Handy–Bessis bounds for the potential x⁴ − 3x³ − 0.5x² on x > 0

A particle is held in x > 0 by a hard wall, where ψ = 0. It has H = ½p² + V, with V = x⁴ − 3x³ − 0.5x² and ħ = m = 1. Bound the lowest level, E₀.

Bounds, including derived ones, are rounded outwards (lower ones down, upper ones up). Widths and widening factors come from the printed numbers.

The lowest state has no node, so μₜ = ∫xᵗψ dx are the moments of a positive measure. For a test function h, (H − E)h = R with
  R = −0.5h″ + (x⁴ − 3x³ − 0.5x² − E)h.
At E = E₀, ∫Rψ dx = −σh(0), where σ = 0.5|ψ′| at x = 0. Taking h = xᵗ gives
  μₜ₊₄ − 3μₜ₊₃ − 0.5μₜ₊₂ − Eμₜ − 0.5t(t − 1)μₜ₋₂ + σδₜ₀ = 0
With μ₀ = 1, in terms of E, μ₁, μ₂, μ₃ and μ₄,
  σ = E + 0.5μ₂ + 3μ₃ − μ₄
  μ₅ = Eμ₁ + 0.5μ₃ + 3μ₄
  μ₆ = 1 + 3Eμ₁ + Eμ₂ + 1.5μ₃ + 9.5μ₄
  μ₇ = 3 + 3μ₁ + 9.5Eμ₁ + 3Eμ₂ + 4.75μ₃ + Eμ₃ + 30μ₄

Their Hankel matrix must be positive, also when weighted by x. For instance,
  μ₃μ₅ − μ₄² = Eμ₁μ₃ + 0.5μ₃² + 3μ₃μ₄ − μ₄² ≥ 0
  μ₄μ₆ − μ₅² = μ₄ − E²μ₁² − Eμ₁μ₃ − 3Eμ₁μ₄ + Eμ₂μ₄ − 0.25μ₃² − 1.5μ₃μ₄ + 0.5μ₄² ≥ 0
Where that fails, some h has R > 0 and is not negative at a wall, which the integral above forbids at E₀. At E = −10,
  h = x⁴ − 9x³ + 29x² − 39.6x + 20.25
  h″ = 12x² − 54x + 58
  R = x⁸ − 12x⁷ + 55.5x⁶ − 122.1x⁵ + 134.55x⁴ − 130.95x³ + 273.875x² − 369x + 173.5
R is positive for x > 0, with minimum 0.052 at x ≈ 2.40. As h > 0 too, the local energy E + R/h exceeds E, and E₀ > −10 (Barta).
At E = −8,
  h = x⁸ − 100x⁶ + 670x⁵ − 1870x⁴ + 2500x³ − 1410x² − 24x + 256
  h″ = 56x⁶ − 3000x⁴ + 13400x³ − 22440x² + 15000x − 2820
  R = x¹² − 3x¹¹ − 100.5x¹⁰ + 970x⁹ − 3822x⁸ + 7775x⁷ − 8803x⁶ + 8316x⁵ − 12427x⁴ + 12544x³ − 188x² − 7692x + 3458
R is positive for x > 0, with minimum 3.0 at x ≈ 1.87. Here h(0) = 256, and h changes sign at x ≈ 1.40 and 3.05. Kept only where h < 0, so that hR < 0, the test function is a trial state of energy below E, so E₀ < −8.
The table has the best bounds found as more moments are used, each with an exactly checked h. Diagonalization guides the search for E. The interval's width is relative to the first excitation energy, E₁ − E₀ ≈ 4.29.

moments up to | matrix size | E₀ | width | seconds
x⁴ | 3 | ≥ −11.2 | — | 0.03
x⁶ | 4 | ≥ −11.2 | — | 0.04
x⁸ | 5 | ≥ −9.9 | — | 0.05
x¹⁰ | 6 | [−9.7, −6.7] | 0.70 | 0.07
x¹² | 7 | [−9.34, −8.2] | 0.27 | 0.06
x¹⁴ | 8 | [−9.02, −8.45] | 0.13 | 0.08
x¹⁶ | 9 | [−9.00, −8.81] | 0.044 | 0.09
x²⁰ | 11 | [−8.884, −8.860] | 0.0056 | 0.1
x²⁴ | 13 | [−8.8679, −8.8655] | 5.6×10⁻⁴ | 0.2
x²⁸ | 15 | [−8.86651, −8.86630] | 4.9×10⁻⁵ | 0.3
x³² | 17 | [−8.866411, −8.866392] | 4.4×10⁻⁶ | 0.4
x⁴⁰ | 21 | [−8.86640273, −8.86640261] | 2.8×10⁻⁸ | 0.9

With moments up to x¹⁶: leaving out the matrix weighted by x widens the interval to [−9.04, −8.76], by a factor of 1.5. Any positive factor may multiply both the measure and the test function, which changes the recursion. With moments up to x¹⁶, and factors scaled to the diagonalized state's size:

factor | E₀ | width
exp(−0.3x) | [−9.00, −8.80] | 0.047
exp(−0.7x) | [−8.96, −8.75] | 0.049
exp(−2x) | [−9.01, −8.71] | 0.070
exp(−0.06x²) | [−8.98, −8.816] | 0.038
exp(−0.15x²) | [−8.93, −8.79] | 0.033
exp(−0.4x²) | [−8.912, −8.81] | 0.024

With the factor exp(−0.4x²),
  R = −0.5h″ + 0.8xh′ + (x⁴ − 3x³ − 0.82x² + 0.4 − E)h
  μₜ₊₄ − 3μₜ₊₃ − 0.82μₜ₊₂ + [0.4(2t + 1) − E]μₜ − 0.5t(t − 1)μₜ₋₂ + σδₜ₀ = 0
At E = −10,
  h = x⁶ − 14x⁵ + 70x⁴ − 150x³ + 160x² − 90x + 27.4
  h′ = 6x⁵ − 70x⁴ + 280x³ − 450x² + 320x − 90
  h″ = 30x⁴ − 280x³ + 840x² − 900x + 320
  R = x¹⁰ − 17x⁹ + 111.18x⁸ − 348.52x⁷ + 567.8x⁶ − 648.6x⁵ + 1103.2x⁴ − 1788.4x³ + 1477.532x² − 558x + 124.96
R is positive for x > 0, with minimum 1.0 at x ≈ 2.37. Also h > 0, so E₀ > −10.

moments up to | E₀ with this factor | width | seconds
x⁴ | ≥ −12.7 | — | 0.03
x⁶ | ≥ −10.3 | — | 0.03
x⁸ | [−10.2, −3.2] | 1.6 | 0.07
x¹⁰ | [−9.7, −7.7] | 0.47 | 0.06
x¹² | [−9.08, −7.9] | 0.28 | 0.07
x¹⁴ | [−9.07, −8.76] | 0.072 | 0.07
x¹⁶ | [−8.912, −8.81] | 0.024 | 0.09
x²⁰ | [−8.874, −8.8635] | 0.0024 | 0.1
x²⁴ | [−8.8671, −8.86621] | 2.1×10⁻⁴ | 0.2
x²⁸ | [−8.866431, −8.866377] | 1.3×10⁻⁵ | 0.3
x³² | [−8.8664040, −8.8664000] | 9.3×10⁻⁷ | 0.5
x⁴⁰ | [−8.86640270, −8.86640268] | 4.7×10⁻⁹ | 1

Let E* be the lowest level for V = x⁴ − 1.5x³ − 0.5x². With test functions exp(−0.4x²) h,
  R = −0.5h″ + 0.8xh′ + (x⁴ − 1.5x³ − 0.82x² + 0.4 − E)h
  μₜ₊₄ − 1.5μₜ₊₃ − 0.82μₜ₊₂ + [0.4(2t + 1) − E]μₜ − 0.5t(t − 1)μₜ₋₂ + σδₜ₀ = 0
  σ = −0.4 + E + 0.82μ₂ + 1.5μ₃ − μ₄
  μ₅ = −1.2μ₁ + Eμ₁ + 0.82μ₃ + 1.5μ₄
  μ₆ = 1 − 1.8μ₁ + 1.5Eμ₁ − 2μ₂ + Eμ₂ + 1.23μ₃ + 3.07μ₄
At E = 0,
  h = x⁶ − 5x⁵ + 7x⁴ − 2x³ − 0.8x² + 4.8x + 0.01
  h′ = 6x⁵ − 25x⁴ + 28x³ − 6x² − 1.6x + 4.8
  h″ = 30x⁴ − 100x³ + 84x² − 12x − 1.6
  R = x¹⁰ − 6.5x⁹ + 13.68x⁸ − 8.4x⁷ + 1.66x⁶ − 14.36x⁵ + 3.666x⁴ + 40.449x³ − 43.6082x² + 11.76x + 0.804
R is positive for x > 0, with minimum 0.012 at x ≈ 0.793. Also h > 0, so E* > 0.
At E = 0.6,
  h = x⁴ − 4x² − 1.7x + 0.04
  h′ = 4x³ − 8x − 1.7
  h″ = 12x² − 8
  R = x⁸ − 1.5x⁷ − 4.82x⁶ + 4.3x⁵ + 8.87x⁴ + 1.334x³ − 11.6328x² − 1.02x + 3.992
R is positive for x > 0, with minimum 0.039 at x ≈ 0.821. Here h(0) = 0.04, and h changes sign at x ≈ 0.0224 and 2.18, so E* < 0.6.
Moments up to x⁴⁰ put E* in [0.10682801, 0.10682802], and E* − E₀ in [8.97323069, 8.97323072].